Is Seidl's plan optimal for four electrons with a softened Coulomb repulsion?

On a continuous line, the unit cells from x = 0 to 9 have constant densities ρ = A 0.4, B 0.6, C 0.6, D 0.35, E 0.15, F 0.25, G 0.55, H 0.65, J 0.45. Pairs at distance d repel with w = 1/√(d² + 9). V is the least mean repulsion of any plan, a joint distribution of the 4 positions with density ρ.

Bounds on V are rounded outwards (lower ones down, upper ones up), and percentages come from the printed numbers. Numbers after “at least” are rounded down, and those after “within” up, as is the constant κ.

With ∫xρ = 18.15 and ∫x²ρ ≈ 112.733, the mean d² of a pair is at most (2/3)(112.733 − 329.423/4) ≈ 20.25, which would need a fixed centre of mass. As w is falling and convex in d², V ≥ 1.109.

The running totals of ρ are 0.4, 1, 1.6, 1.95, 2.1, 2.35, 2.9, 3.55, 4. Seidl's plan puts particles where they reach t, t + 1, t + 2 and t + 3, for t uniform in (0, 1), moving linearly through
t | positions | repulsion, at the unrounded positions
0 | 0, 2, 4.33, 7.15 | 1.270
0.1 | 0.25, 2.17, 5, 7.31 | 1.264
0.35 | 0.88, 2.58, 6, 7.69 | 1.271
0.4 | 1, 2.67, 6.09, 7.77 | 1.275
0.55 | 1.25, 2.92, 6.36, 8 | 1.276
0.6 | 1.33, 3, 6.45, 8.11 | 1.274
0.9 | 1.83, 3.86, 7, 8.78 | 1.266
0.95 | 1.92, 4, 7.08, 8.89 | 1.265
1 | 2, 4.33, 7.15, 9 | 1.269
Integrating over t gives V ≤ 1.269955. The plan would be optimal if w were convex in d, but w is concave below d ≈ 2.12. The tangent at d = 3.82 stays under w down to 0, and using it on that stretch makes w convex and gives V ≥ 1.244012. The two differ because neighbours come within 1.64.

A plan on cell centres becomes a continuous one, with the same distances, when all particles slide together across their cells. This one gives V ≤ 1.2720:
probability | cells | d | repulsion, rounded
0.05 | ACEH | 2, 4, 7, 2, 5, 3 | 0.27735 + 0.20000 + 0.13131 + 0.27735 + 0.17150 + 0.23570 = 1.29321
0.25 | ACFH | 2, 5, 7, 3, 5, 2 | 0.27735 + 0.17150 + 0.13131 + 0.23570 + 0.17150 + 0.27735 = 1.26471
0.05 | ACGH | 2, 6, 7, 4, 5, 1 | 0.27735 + 0.14907 + 0.13131 + 0.20000 + 0.17150 + 0.31623 = 1.24546
0.05 | AEEJ | 4, 4, 8, 0, 4, 4 | 0.20000 + 0.20000 + 0.11704 + 0.33333 + 0.20000 + 0.20000 = 1.25037
0.1 | BCGH | 1, 5, 6, 4, 5, 1 | 0.31623 + 0.17150 + 0.14907 + 0.20000 + 0.17150 + 0.31623 = 1.32453
0.15 | BCGJ | 1, 5, 7, 4, 6, 2 | 0.31623 + 0.17150 + 0.13131 + 0.20000 + 0.14907 + 0.27735 = 1.24546
0.25 | BDGJ | 2, 5, 7, 3, 5, 2 | 0.27735 + 0.17150 + 0.13131 + 0.23570 + 0.17150 + 0.27735 = 1.26471
0.1 | BDHH | 2, 6, 6, 4, 4, 0 | 0.27735 + 0.14907 + 0.14907 + 0.20000 + 0.20000 + 0.33333 = 1.30882

For a lower bound, take any plan and round each coordinate up or down at random, independently and without bias, to a mesh of spacing h. That adds a variance of h²/6 on average, so if w″ ≤ κ the repulsion rises by at most κh²/6 for each pair, or κh² in all. Here w″ peaks at d² = 13.5, and κ = 0.0075 suffices. Whatever the plan, each cell's weight goes equally to its ends, giving node occupations m. So for any potential u on the nodes, the rounded plan costs at least the mesh bound, Σmu + min(repulsion − Σu), minimized over all their configurations. For h = 1, with an optimal u rounded:
x = 0, 1, 2, 3, 4, 5, 6, 7, 8, 9: m = 0.2, 0.5, 0.6, 0.475, 0.25, 0.2, 0.4, 0.6, 0.55, 0.225; u = 0, 0.0844, 0.1628, 0.197, 0.2194, 0.2002, 0.1717, 0.1493, 0.0831, 0.0047
Rounded down, Σmu is 0.53336 and the minimum is 0.72842, with particles at 2, 2, 6 and 8.

Finer meshes, with upper bounds from sliding plans across cells of side h (the best of which stands for V in gap/V), give
h | nodes | mesh bound | κh², rounded up | V ≥ | V ≤ | gap/V | time
1 | 10 | 1.2617 | 0.0075 | 1.2542 | 1.2720 | 1.4% | 0.01 s
1/2 | 19 | 1.2650 | 0.0019 | 1.2631 | 1.2676 | 0.36% | 0.02 s
1/4 | 37 | 1.26578 | 0.00047 | 1.26531 | 1.26643 | 0.088% | 0.1 s
1/8 | 73 | 1.265988 | 0.000118 | 1.265870 | 1.266155 | 0.023% | 1 s
1/16 | 145 | 1.266040 | 0.000030 | 1.266010 | 1.266081 | 0.0056% | 13 s

In the finest mesh plan, particles can coincide, and the centre of mass has variance 0.17, against 0.37 in Seidl's. A particle's mean distance to its nearest neighbour, by its cell, is (uncertified)
cell | A | B | C | D | E | F | G | H | J
Seidl's plan | 1.83 | 1.83 | 1.78 | 1.88 | 2.37 | 2.00 | 1.69 | 1.95 | 1.73
mesh plan | 2.35 | 1.49 | 1.45 | 2.27 | 1.60 | 2.37 | 1.72 | 1.30 | 2.31

The best of these bounds are 1.266010 ≤ V ≤ 1.266081, so Seidl's plan is too high by at least 0.30%. Changing the range in w = 1/√(d² + s), and taking the better of the mesh h = 1/8 and the bounds from Seidl's plan:
s | V ≥ | V ≤ | Seidl's plan | which is
1 | 1.7913 | 1.7914 | 1.7914 | optimal, as the tangent at d = 1.28 leaves w unchanged at all its distances
4 | 1.508400 | 1.509201 | 1.509769 | too high by at least 0.037%
25 | 0.93672 | 0.93682 | 0.94265 | too high by at least 0.62%
81 | 0.60211 | 0.60215 | 0.60439 | too high by at least 0.37%